The Neumann gap of a polyomino of 25 squares

· · A · · · · ·
· · B · · · · ·
· C D · · E · ·
· F G H I J K L
M N O P Q R · ·
· · S T U V W ·
· · · · X Y · ·

With ∂ψ/∂n = 0 on the boundary of these 25 unit squares, the continuum −∇² has λ₁ = 0. Bound λ₂. How good are the upper bounds from its area and moments?

Bounds are rounded outwards (lower ones down, upper ones up). Widths and ratios come from the printed bounds.

Let m be the mean of ψ on a square. Over adjacent pairs, Σ(m − m′)² ≤ ∫|∇ψ|², and the variance within the squares is at most ∫|∇ψ|²/π². Adding the variances between and within them gives 1/λ₂ ≤ 1/a + 1/π², where a is the gap of the squares' graph Laplacian.

Dropping CF, FN, GO, IQ, JR, ST, TU, UV and XY leaves a tree. Join every pair of squares by its path. By Cauchy–Schwarz, 25/a is at most the largest total length of the paths through one link.

link | smaller side | sizes | each side's summed distances to it | total length
HP | ABCDEFGHIJKL | 12, 13 | 28, 28 | 12×13 + 13×28 + 12×28 = 856
PQ | QRUVWXY | 7, 18 | 12, 49 | 7×18 + 18×12 + 7×49 = 685
GH | ABCDFG | 6, 19 | 9, 54 | 6×19 + 19×9 + 6×54 = 609
HI | EIJKL | 5, 20 | 8, 56 | 5×20 + 20×8 + 5×56 = 540
IJ | EJKL | 4, 21 | 4, 76 | 4×21 + 21×4 + 4×76 = 472
QR | RVWY | 4, 21 | 5, 70 | 4×21 + 21×5 + 4×70 = 469
DG | ABCD | 4, 21 | 4, 74 | 4×21 + 21×4 + 4×74 = 464
OP | MNOS | 4, 21 | 4, 60 | 4×21 + 21×4 + 4×60 = 408
RV | VWY | 3, 22 | 2, 91 | 3×22 + 22×2 + 3×91 = 383
JK | KL | 2, 23 | 1, 98 | 2×23 + 23×1 + 2×98 = 265
BD | AB | 2, 23 | 1, 96 | 2×23 + 23×1 + 2×96 = 261
NO | MN | 2, 23 | 1, 82 | 2×23 + 23×1 + 2×82 = 233
QU | UX | 2, 23 | 1, 76 | 2×23 + 23×1 + 2×76 = 221
KL | L | 1, 24 | 0, 121 | 24 + 121 = 145
AB | A | 1, 24 | 0, 119 | 24 + 119 = 143
VW | W | 1, 24 | 0, 114 | 24 + 114 = 138
VY | Y | 1, 24 | 0, 114 | 24 + 114 = 138
MN | M | 1, 24 | 0, 105 | 24 + 105 = 129
EJ | E | 1, 24 | 0, 100 | 24 + 100 = 124
UX | X | 1, 24 | 0, 99 | 24 + 99 = 123
CD | C | 1, 24 | 0, 98 | 24 + 98 = 122
OS | S | 1, 24 | 0, 84 | 24 + 84 = 108
FG | F | 1, 24 | 0, 81 | 24 + 81 = 105
PT | T | 1, 24 | 0, 67 | 24 + 67 = 91

So a ≥ 25/856 and λ₂ ≥ 0.0291. The full Laplacian has the diagonal (1, 2, 2, 3, 1, 3, 4, 3, 3, 4, 2, 1, 1, 3, 4, 4, 4, 3, 2, 3, 4, 4, 1, 2, 2). With 0.132 taken off it, the pivots are 0.868, 0.716, 1.87, 0.936, 0.868, 2.03, 1.58, 2.24, 2.42, 2.30, 1.43, 0.171, 0.868, 0.705, −0.938, 7.54, 3.48, 1.39, 2.07, 2.48, 3.12, 2.59, 0.482, 1.44, 0.034. Only O's is negative, so a > 0.132 and λ₂ ≥ 0.130. From above, try a bilinear ψ with these corner values:

  ·   ·  22  22   ·   ·   ·   ·   ·
  ·   ·  20  20   ·   ·   ·   ·   ·
  ·  13  15  16   · −11 −11   ·   ·
  ·  12  11   7  −2  −9 −12 −15 −16
 11  10   8   3  −2  −7 −11 −15 −16
 11  10   5   1  −3  −7  −9 −10   ·
  ·   ·   2   0  −5  −8  −9 −10   ·
  ·   ·   ·   ·  −7  −8  −9   ·   ·

Summed from A to Y, ∫|∇ψ|² = (24 + 124 + 48 + 292 + 24 + 52 + 196 + 334 + 226 + 88 + 76 + 6 + 6 + 96 + 160 + 136 + 124 + 64 + 82 + 136 + 88 + 16 + 6 + 34 + 6)/6 = 1222/3, ∫ψ² = (15888 + 11404 + 5874 + 5542 + 4170 + 3808 + 1990 + 244 + 1012 + 3466 + 6358 + 8652 + 3972 + 2496 + 730 + 70 + 874 + 2632 + 184 + 178 + 1234 + 2458 + 3252 + 1780 + 2604)/36 = 22718/9 and ∫ψ = −3/4. Without its mean, ψ gives λ₂ ≤ 0.162. On triangles of diameter h, Crouzeix–Raviart elements with Liu's correction, and conforming linear ones, give these lower and upper bounds:

h | edges | lower | upper | width/upper | time
1 | 167 | 0.138 | 0.162 | 15% | 10 ms
1/2 | 634 | 0.1453 | 0.1545 | 6.0% | 30 ms
1/4 | 2468 | 0.1480 | 0.1517 | 2.4% | 60 ms
1/8 | 9736 | 0.1491 | 0.1506 | 1.0% | 0.4 s (also bounding λ₃ to λ₆)

From the picture's lower left corner, the centroid is (193/50, 147/50), the variances of x and y are 25153/7500 and 16273/7500, and their covariance is −424/625. So 2x − y, less its mean, gives λ₂ ≤ 0.274, which is 1.8 times the table's 0.1506. The disc of equal area (Szegő–Weinberger) gives 1.8412²π/25 ≤ 0.427, or 2.8 times.